Order of two Bloch levels at M in a square lattice with plane group p4

A particle in the infinite continuum has H = −∇² + V, with

V = 2 C₁ − 1.5 C₂ − C₃
C₁ = cos x cos y
C₂ = cos(2x + y) + cos(x − 2y)
C₃ = cos(2x − y) + cos(x + 2y)

Lengths are in units of a/2π and energies of (2πħ/a)²/2m, for a square of side a. Reciprocal vectors G = (h, j) have integer entries, and |G|² = h² + j².

At Bloch vector k = (1/2, 1/2), sector A is odd under (x, y) → (−y, x). Sector B is even under (−y, x). Bound their lowest levels, E_A and E_B, and Δ = E_B − E_A.

Bounds are rounded outwards (lower ones down, upper ones up). Percentages and bounds on Δ come from the printed numbers.

Term by term V ≥ −(2×1 + 1.5×2 + 1×2) = −7, and subdividing the cell proves V ≥ v = −3.64.

Sector A has symmetrized waves of kinetic energy 0.5, 2.5, 2.5, …, of which eleven are needed.

function | kinetic energy t | mean square
f₁ = sin(x/2) sin(y/2) | 0.5 | 1/4
f₂ = cos(3x/2 + y/2) − cos(x/2 − 3y/2) | 2.5 | 1
f₃ = cos(3x/2 − y/2) − cos(x/2 + 3y/2) | 2.5 | 1
f₄ = sin(3x/2) sin(3y/2) | 4.5 | 1/4
f₅ = cos(5x/2 + y/2) − cos(x/2 − 5y/2) | 6.5 | 1
f₆ = cos(5x/2 − y/2) − cos(x/2 + 5y/2) | 6.5 | 1
f₇ = cos(5x/2 + 3y/2) − cos(3x/2 − 5y/2) | 8.5 | 1
f₈ = cos(5x/2 − 3y/2) − cos(3x/2 + 5y/2) | 8.5 | 1
f₉ = cos(7x/2 − y/2) − cos(x/2 + 7y/2) | 12.5 | 1
f₁₀ = sin(5x/2) sin(5y/2) | 12.5 | 1/4
f₁₁ = cos(7x/2 + 3y/2) − cos(3x/2 − 7y/2) | 14.5 | 1

C₁f₁ = (1/4) f₁ + (1/8) f₂ − (1/8) f₃ + (1/4) f₄
C₂f₁ = −(1/4) f₂ − (1/2) f₄ + (1/4) f₅ − (1/4) f₇
C₃f₁ = (1/4) f₃ − (1/2) f₄ − (1/4) f₆ + (1/4) f₈
Vf₁ = 0.5 f₁ + 0.625 f₂ − 0.5 f₃ + 1.75 f₄ − 0.375 f₅ + 0.25 f₆ + 0.375 f₇ − 0.25 f₈
C₁f₂ = (1/2) f₁ − (1/4) f₃ + (1/4) f₆ + (1/4) f₇
C₂f₂ = −f₁ − (1/2) f₆ + (1/2) f₈ + (1/2) f₁₁
C₃f₂ = −f₂ + (1/2) f₉ − f₁₀
Vf₂ = 2.5 f₁ + f₂ − 0.5 f₃ + 1.25 f₆ + 0.5 f₇ − 0.75 f₈ − 0.5 f₉ + f₁₀ − 0.75 f₁₁

So f₁ has energy θ = 0.5 + 0.5 = 1, and squared couplings (after normalization) w₂ = 0.625²×4 = 1.5625, w₃ = 0.5²×4 = 1, w₄ = 1.75² = 3.0625, w₅ = 0.375²×4 = 0.5625, w₆ = 0.25²×4 = 0.25, w₇ = 0.375²×4 = 0.5625 and w₈ = 0.25²×4 = 0.25. Orthogonal to f₁ and f₂, H ≥ t + v ≥ 2.5 − 3.64 = −1.14. So E = −1.86 is a lower bound if the Schur complement of H − E on f₁ and f₂ is nonnegative. Each other function lowers that by at most the product of its couplings over t + v − E, which leaves 1/4 × [[a, b], [b, c]], with
a = 2.86 − 1/0.72 − 3.0625/2.72 − 0.8125/4.72 − 0.8125/6.72 ≥ 0.052
c = 21.44 − 1/0.72 − 6.25/4.72 − 3.25/6.72 − 2/10.72 − 2.25/12.72 ≥ 17.879
|b| = |2.5 − 1/0.72 − 1.25/4.72 − 1.5/6.72| ≤ 0.624
As a > 0 and ac ≥ b², E_A ≥ −1.86. From above, f₁ + u f₂ has energy (1 + 5 u + 14 u²)/(1 + 4 u²), and u = −0.21 gives E_A ≤ 0.49.

Sector B starts at t = 0.5, 2.5, 2.5, …, of which 13 are needed.

function | t | mean square
g₁ = cos(x/2) cos(y/2) | 0.5 | 1/4
g₂ = cos(3x/2 + y/2) + cos(x/2 − 3y/2) | 2.5 | 1
g₃ = cos(3x/2 − y/2) + cos(x/2 + 3y/2) | 2.5 | 1
g₄ = cos(3x/2) cos(3y/2) | 4.5 | 1/4
g₅ = cos(5x/2 + y/2) + cos(x/2 − 5y/2) | 6.5 | 1
g₆ = cos(5x/2 − y/2) + cos(x/2 + 5y/2) | 6.5 | 1
g₇ = cos(5x/2 + 3y/2) + cos(3x/2 − 5y/2) | 8.5 | 1
g₈ = cos(5x/2 − 3y/2) + cos(3x/2 + 5y/2) | 8.5 | 1
g₉ = cos(7x/2 + y/2) + cos(x/2 − 7y/2) | 12.5 | 1
g₁₀ = cos(7x/2 − y/2) + cos(x/2 + 7y/2) | 12.5 | 1
g₁₁ = cos(5x/2) cos(5y/2) | 12.5 | 1/4
g₁₂ = cos(7x/2 + 5y/2) + cos(5x/2 − 7y/2) | 18.5 | 1
g₁₃ = cos(7x/2 − 5y/2) + cos(5x/2 + 7y/2) | 18.5 | 1

C₁g₁ = (1/4) g₁ + (1/8) g₂ + (1/8) g₃ + (1/4) g₄
C₂g₁ = (1/4) g₂ + (1/2) g₄ + (1/4) g₅ + (1/4) g₇
C₃g₁ = (1/4) g₃ + (1/2) g₄ + (1/4) g₆ + (1/4) g₈
Vg₁ = 0.5 g₁ − 0.125 g₂ − 0.75 g₄ − 0.375 g₅ − 0.25 g₆ − 0.375 g₇ − 0.25 g₈
C₁g₄ = (1/4) g₁ + (1/8) g₅ + (1/8) g₆ + (1/4) g₁₁
C₂g₄ = (1/2) g₁ + (1/4) g₆ + (1/4) g₁₀ + (1/4) g₁₂
C₃g₄ = (1/2) g₁ + (1/4) g₅ + (1/4) g₉ + (1/4) g₁₃
Vg₄ = −0.75 g₁ − 0.125 g₆ − 0.25 g₉ − 0.375 g₁₀ + 0.5 g₁₁ − 0.375 g₁₂ − 0.25 g₁₃

Here θ = 0.5 + 0.5 = 1, and w₂ = 0.125²×4 = 0.0625, w₄ = 0.75² = 0.5625, w₅ = 0.375²×4 = 0.5625, w₆ = 0.25²×4 = 0.25, w₇ = 0.375²×4 = 0.5625 and w₈ = 0.25²×4 = 0.25. Keeping g₁ and g₄, with E = −1.18 below 2.5 − 3.64:
a = 2.18 − 0.0625/0.04 − 0.8125/4.04 − 0.8125/6.04 ≥ 0.281
c = 5.68 − 0.0625/4.04 − 1.0625/10.04 − 0.8125/16.04 ≥ 5.508
|b| = |−0.75 − 0.125/4.04| ≤ 0.781
As a > 0 and ac ≥ b², E_B ≥ −1.18. From above, g₁ + u g₄ has energy (1 − 1.5 u + 4.5 u²)/(1 + u²), and u = 0.21 gives E_B ≤ 0.85.

So far −1.67 ≤ Δ ≤ 2.71, which leaves the order open. Now let P project on a sector's n functions of least kinetic energy, listed above or not. Ritz's upper bound ignores the rest. Schur's lower bound keeps the couplings to them, but lowers V to −3.64 among them. Aronszajn's lowers W = V + 3.64 ≥ 0 to WP(PWP)⁻¹PW, and also bounds the second level, which Temple's inequality needs.

sector | n | Ritz (upper) | Schur | Aronszajn | Temple | (upper − best lower)/splitting | time
A | 1 | 1.00 | −2.35 | −1.61 | no bound | 382% | 3 ms
A | 3 | 0.33 | −1.17 | −0.81 | −1.72 | 167% | 2 ms
A | 8 | −0.276 | −0.343 | −0.335 | −0.485 | 8.6% | 3 ms
A | 19 | −0.32098 | −0.32124 | −0.32123 | −0.32314 | 0.037% | 4 ms
A | 43 | −0.32120253 | −0.32120262 | −0.32120262 | −0.32120412 | 1.3×10⁻⁵% | 6 ms
B | 1 | 1.00 | −1.18 | −1.16 | no bound | 316% | 3 ms
B | 3 | 0.64 | −0.11 | 0.02 | no bound | 91% | 3 ms
B | 8 | 0.404 | 0.347 | 0.352 | −1.851 | 7.6% | 3 ms
B | 19 | 0.3627 | 0.3615 | 0.3616 | 0.2752 | 0.16% | 3 ms
B | 43 | 0.36174999 | 0.36174993 | 0.36174993 | 0.36174009 | 8.8×10⁻⁶% | 6 ms

Hence 0.68295246 ≤ Δ ≤ 0.68295261, and A is lower. Among all the levels at this k (uncertified), E_A is band 3 and E_B is band 4.

First-order perturbation theory gives Δ = 0, missing the splitting. Second order gives 1 − 2.5625/2 − 3.0625/4 − 0.8125/6 − 0.8125/8 ≈ −1.284 for A, which is provably too low, by about 141% of |Δ|. For B it gives 1 − 0.0625/2 − 0.5625/4 − 0.8125/6 − 0.8125/8 ≈ 0.591, which is provably too high, by about 34% of |Δ|.

Against E_A ≈ −0.3212, at n = 8 the Ritz value, −0.2769, is 0.0443 too high and the Schur bound, −0.3422, is 0.0210 too low. The omitted part of the state has mean kinetic energy 13 and mean potential 0.6 (uncertified), where the bound assumes −3.64. Giving every omitted function the least of their kinetic energies, 12.5, makes the Schur bound −0.3484, which multiplies its error by 1.3. Using the floor −7 instead makes the Schur bound −0.3787, which multiplies its error by 2.7.